Casimir inequalities for a spin-(½, 2, 1) Heisenberg strip with three sites, one triangle and one square per cell

Each cell n ∈ ℤ has spins aₙ, bₙ and cₙ of lengths ½, 2 and 1 (ħ = 1), and

H = Σₙ [2 (aₙ·bₙ + aₙ·bₙ₊₁ + bₙ·bₙ₊₁ + cₙ·aₙ₊₂) + 3 (aₙ·cₙ + bₙ·cₙ₊₁)].

Bound the ground-state energy per cell, e, in exact rationals by adding angular momenta.

Bounds and percentage ranges are rounded outwards (lower ends down, upper ends up), but a fraction's decimal after ≈ is rounded to the nearest. The gap and percentages come from the printed bounds.

Averaged over n, let x = ⟨aₙ·bₙ⟩, y = ⟨aₙ·cₙ⟩, z = ⟨aₙ·bₙ₊₁⟩, u = ⟨bₙ·bₙ₊₁⟩, v = ⟨bₙ·cₙ₊₁⟩ and w = ⟨cₙ·aₙ₊₂⟩, so that e = 2x + 3y + 2z + 2u + 3v + 2w. A block here is two groups of spins, with one coupling inside each and one between them. The pairs in a group of total length A add up to [A(A + 1) − Σs(s + 1)]/2, and groups of lengths A ≥ B have a scalar product in [−B(A + 1), AB]. A block's lowest level is a linear inequality on the means, and a linear program combines these.

Single bonds give x ≥ −3/2, y ≥ −1, z ≥ −3/2, u ≥ −6, v ≥ −3 and w ≥ −1, so e ≥ −3 − 3 − 3 − 12 − 9 − 2 = −32.

Blocks of three spins:
- (a₁ + b₁ + b₂)² ≥ 3/4 (spin ½ or more) puts its three pairs' sum at or above (3/4 − 3/4 − 2×6)/2, so x + z + u ≥ −6 (the last optimum had −9).
- c₂·(b₁ + a₂) ≥ −1×(5/2 + 1), so y + v ≥ −7/2 (was −4).
- a₃·(c₁ + c₃) ≥ −½×(2 + 1), so y + w ≥ −3/2 (was −2).
- c₂·(b₁ + a₄) ≥ −1×(5/2 + 1), so v + w ≥ −7/2 (was −4).
Then e = 2(x + z + u) + 2(y + v) + (y + w) + (v + w) ≥ −12 − 7 − 3/2 − 7/2 = −24. An optimal point is x = 1/4, y = −3/4, z = −5/4, u = −5, v = −11/4, w = −3/4.

Blocks of up to four spins:
- With b₁ + b₂ of length 0, 1, 2, 3 or 4, 4 a₁·(b₁ + b₂) + b₁·b₂ is at least −6, −9, −9, −8 or −6, so 4x + 4z + u ≥ −9.
- c₂·(b₁ + a₂ + a₄) ≥ −1×(3 + 1), so y + v + w ≥ −4 (was −17/4).
- b₂·(b₁ + b₃ + c₃) ≥ −2×(5 + 1), so 2u + v ≥ −12 (was −51/4).
Then e = (1/2)(4x + 4z + u) + (y + v) + (5/4)(y + v + w) + (3/4)(y + w) + (3/4)(2u + v) ≥ −9/2 − 7/2 − 5 − 9/8 − 9 = −185/8 = −23.125. An optimal point is x = −1, y = −1, z = −1/16, u = −19/4, v = −5/2, w = −1/2. Such blocks of five or six gain nothing in x, y, z, u, v and w alone.

Bring in the uncoupled p = ⟨bₙ·aₙ₊₁⟩, q = ⟨aₙ·aₙ₊₂⟩ and r = ⟨bₙ·aₙ₊₃⟩, which must cancel in the end:
- With a₂ + b₂ of length 3/2 or 5/2, (b₁ + b₃)·(a₂ + b₂) + 2 a₂·b₂ is at least −15/2 − 3 = −21/2 or −25/2 + 2 = −21/2, so 2x + z + 2u + p ≥ −21/2.
- With a₂ + c₂ of length ½ or 3/2, 3 (b₁ + a₄)·(a₂ + c₂) + 7 a₂·c₂ is at least −21/4 − 7 = −49/4 or −63/4 + 7/2 = −49/4, so 7y + 3v + 3w + 3p + 3q ≥ −49/4.
- With b₁ + a₂ + a₄ of length 1, 2 or 3, 3 c₂·(b₁ + a₂ + a₄) + b₁·a₂ + b₁·a₄ + a₂·a₄ is at least −6 − 11/4 = −35/4, −9 − 3/4 = −39/4 or −12 + 9/4 = −39/4, so 3y + 3v + 3w + p + q + r ≥ −39/4.
- With b₁ + a₂ of length 3/2 or 5/2, 5 c₂·(b₁ + a₂) + 2 b₁·a₂ is at least −25/2 − 3 = −31/2 or −35/2 + 2 = −31/2, so 5y + 5v + 2p ≥ −31/2.
- With a₁ + b₂ of length 3/2 or 5/2, −5 a₃·(a₁ + b₂) + a₁·b₂ is at least −15/4 − 3/2 = −21/4 or −25/4 + 1 = −21/4, so z − 5p − 5q ≥ −21/4.
- With a₂ + a₄ of length 0 or 1, −b₁·(a₂ + a₄) + 2 a₂·a₄ is at least 0 − 3/2 = −3/2 or −2 + 1/2 = −3/2, so −p + 2q − r ≥ −3/2.
- b₁·a₄ ≤ ½×2, so r ≤ 1.
Then e = (204/541)(4x + 4z + u) + (133/541)(2x + z + 2u + p) + (153/1082)(7y + 3v + 3w + 3p + 3q) + (1705/3246)(3y + 3v + 3w + p + q + r) + (47/541)(5y + 5v + 2p) + (133/541)(z − 5p − 5q) + (306/541)(2u + v) + (227/1623)(−p + 2q − r) − (417/1082)r ≥ −1836/541 − 2793/1082 − 7497/4328 − 22165/4328 − 1457/1082 − 2793/2164 − 3672/541 − 227/1082 − 417/1082 = −12361/541 ≈ −22.8484. An optimal point is x = −1779/2164, y = −947/1082, z = −134/541, u = −2554/541, v = −1384/541, w = −523/1082, p = 451/541, q = 361/2164, r = 1.

All two-group blocks of up to six among nine consecutive spins (ordered a₁, b₁, c₁, a₂, …), with 24 unknowns, give e ≥ −21.4042 from 24 inequalities, a separate certificate that is not printed. The uncoupled p, q and r were picked with hindsight, by trying subsets of the means in this program's certificate.

From above, take products of blocks in which two groups at full length are coupled to their least total spin. The projection theorem gives the moments, and a bond between blocks has their product. Periods of 1, 2 and 3 cells were searched.
- Single spins, repeated every two cells: point a₁, b₂, c₂ up and b₁, c₁, a₂ down. Then x = −1, y = −1/2, z = 1, u = −4, v = −2 and w = −1/2, so e ≤ −33/2 = −16.5.
- Pairs: nothing lower was found.
- Up to four spins, repeated every two cells: couple b₁ + c₁ (spin 3) with a₁ to total spin 5/2, pointing up, so that ⟨a₁·b₁⟩ = −4/3, ⟨a₁·c₁⟩ = −2/3, ⟨bᶻ₁⟩ = 40/21, ⟨cᶻ₁⟩ = 20/21 and ⟨aᶻ₁⟩ = −5/14; likewise b₂ + c₂ with a₂, pointing down. Then x = −4/3, y = −2/3, z = 100/147, u = −1600/441, v = −800/441 and w = −50/147, so e ≤ −7358/441 ≈ −16.6848.

Numerically, weighted clusters of 8 spins certify e ≥ −21.164 (0.3 s for the best cluster tried), and a matrix-product state of bond dimension 32 certifies e ≤ −19.890 (2 s). The gap between the rational bounds −21.4042 (from all two-group blocks) and −7358/441 is 4.72, about 24% of |e| ≈ 19.890. By the numerical bounds, the rational lower bound's own error is 5 to 33% of that gap.

The matrix-product state has x = −1.0341, y = −0.7074, z = 0.6957, u = −4.2520, v = −2.5273, w = −0.5027, p = 0.9437, q = 0.1799 and r = 0.7815 (uncertified). Its excess over −12361/541, which includes its own error, is the sum of each inequality's slack times its multiplier:

inequality | slack | multiplier | product
4x + 4z + u ≥ −9 | 3.3944 | 204/541 | 1.2800
2x + z + 2u + p ≥ −21/2 | 1.5672 | 133/541 | 0.3853
7y + 3v + 3w + 3p + 3q ≥ −49/4 | 1.5790 | 153/1082 | 0.2233
3y + 3v + 3w + p + q + r ≥ −39/4 | 0.4429 | 1705/3246 | 0.2326
5y + 5v + 2p ≥ −31/2 | 1.2139 | 47/541 | 0.1055
z − 5p − 5q ≥ −21/4 | 0.3277 | 133/541 | 0.0806
2u + v ≥ −12 | 0.9687 | 306/541 | 0.5479
−p + 2q − r ≥ −3/2 | 0.1346 | 227/1623 | 0.0188
r ≤ 1 | 0.2185 | 417/1082 | 0.0842

These products, from the rounded means, add up to 2.9582.

With coupling J on the x, z, u and w bonds, e = Jx + 3y + Jz + Ju + 3v + Jw. Leaving out the uncoupled pairs, the inequalities above give:

J | optimal x, y, z, u, v, w | e ≥
0 to 3 | −1, −1, −1/16, −19/4, −5/2, −1/2 | −21/2 − (101/16)J
3 to 8 | −1, −1/2, −1/16, −19/4, −5/2, −1 | −9 − (109/16)J
8 to 12 | −1, −1/2, 0, −5, −2, −1 | −15/2 − 7J